Temple's bound with a proved gap for a C₇H₅ radical with one triangle and one square in the Hubbard model

The molecule is C₇H₅, with the SMILES [CH]1C=CC1=C1C=C1. Its seven carbons, numbered in that order, have one π orbital each, and the eight bonds are 1–2–…–7, 1–4 and 5–7. The Hamiltonian is H = −t Σ hᵢⱼ + U Σ nᵢ↑nᵢ↓, where hᵢⱼ = Σσ (c†ᵢσ cⱼσ + h.c.) hops along a bond. Here t = 1 and U = 1, so energies are in units of t.

With seven π electrons and total spin 3/2, this finite lattice model has 392 multiplets, with energies E₀ ≤ E₁ ≤ …. We bound E₀ from both sides, using only products of the Hamiltonian with vectors.

Bounds are rounded outwards: lower ones (including Temple's ρ) down, and upper ones (the mean energies) up. Differences and percentages come from the printed numbers.

Temple's inequality says that a state with mean energy m and variance σ² gives E₀ ≥ m − σ²/(ρ − m), provided that m < ρ ≤ E₁. It follows from ⟨(H − E₀)(H − ρ)⟩ ≥ 0. A Ritz value for E₁ is an upper bound, so it can't serve as ρ. But the repulsion is positive, so no level Eⱼ falls as U grows, and at U = 0 all are known. The Hückel levels are −2.379, −1.779, −0.187, 0, 1, 1.150 and 2.195. Listing their occupations from the lowest up, the free quartets begin:

level | occupations | energy
E₀ | 22111 | −7.503
E₁ | 221101 | −7.353
E₂ | 221011 | −6.353
E₃ | 2211001 | −6.308
E₄ | 220111 | −6.166
E₅ | 21211 | −5.911

The free E₁ gives ρ = −7.354, but at U = 1 the best trial state has m = −6.1793927, which is above it. So start from E₅ ≥ −5.911 and raise U in steps, with the start and the steps planned from the numerical low spectrum up to the final U. Eⱼ ≥ x means that at most j levels lie below x, so finding i of them in a window under x leaves at most j − i below the window, there and at all larger U. Residuals verify each value to 10⁻⁴ (<0.01 s in all, without the planning).

U | known | eigenvalues found below that | conclusion
0.15 | E₅ ≥ −5.911 | −5.9515 | E₄ ≥ −5.952
0.25 | E₄ ≥ −5.952 | −5.9674, −5.9877 | E₂ ≥ −5.988
1 | E₂ ≥ −5.988 | −6.0235 | E₁ ≥ −6.024

So ρ = −6.024 is valid at U = 1, whereas such a chain from E₂ or E₄ is estimated to end near −6.40 or −6.21. The trial states are Lanczos vectors grown from the free ground quartet, which has Σ⟨nᵢ↑nᵢ↓⟩ = 2×0.1816 + 0.1658 + 0.1898 + 0.1496 + 2×0.2721 = 1.4126, and so m ≈ −7.503 + 1×1.4126. The tridiagonal matrix begins with −6.09, −1.06, 0.26, 1.68, 3.01 on its diagonal and 0.62, 2.10, 2.34, 4.27 beside it. Lehmann's bound is Temple's for the vector of the same Krylov space that makes it highest. Widths are shares of the 0.0894 that m gains in all.

Lanczos steps | m ≥ E₀ | σ² | ρ − m | Temple | width | Lehmann | width
0 | −6.090 | 0.382 | 0.066 | −11.9 | 6499% | −11.9 | 6499%
1 | −6.165 | 0.0639 | 0.141 | −6.62 | 509% | −6.56 | 442%
2 | −6.176 | 0.0112 | 0.152 | −6.250 | 83% | −6.238 | 69%
3 | −6.1783 | 0.00430 | 0.1543 | −6.207 | 32% | −6.198 | 22%
4 | −6.1790 | 0.00159 | 0.1550 | −6.190 | 12% | −6.1856 | 7.4%
6 | −6.17936 | 0.000123 | 0.15536 | −6.18016 | 0.89% | −6.17993 | 0.64%
8 | −6.1793927 | 0.0000069 | 0.1553927 | −6.179438 | 0.051% | −6.179427 | 0.038%

Taking E₀ ≈ −6.1793927, after one step the upper bound is off by 0.014 and Temple's by 0.44. The inequality allows the admixed states to sit at ρ, 0.155 above E₀, while their typical excitation energy σ²/(m − E₀) is 0.0639/0.014 ≈ 4.6. Temple's last bound is −6.179438, and Lehmann's best gives −6.179427 ≤ E₀ ≤ −6.1793927. This quartet is nondegenerate, with the next at least 0.1553927 higher.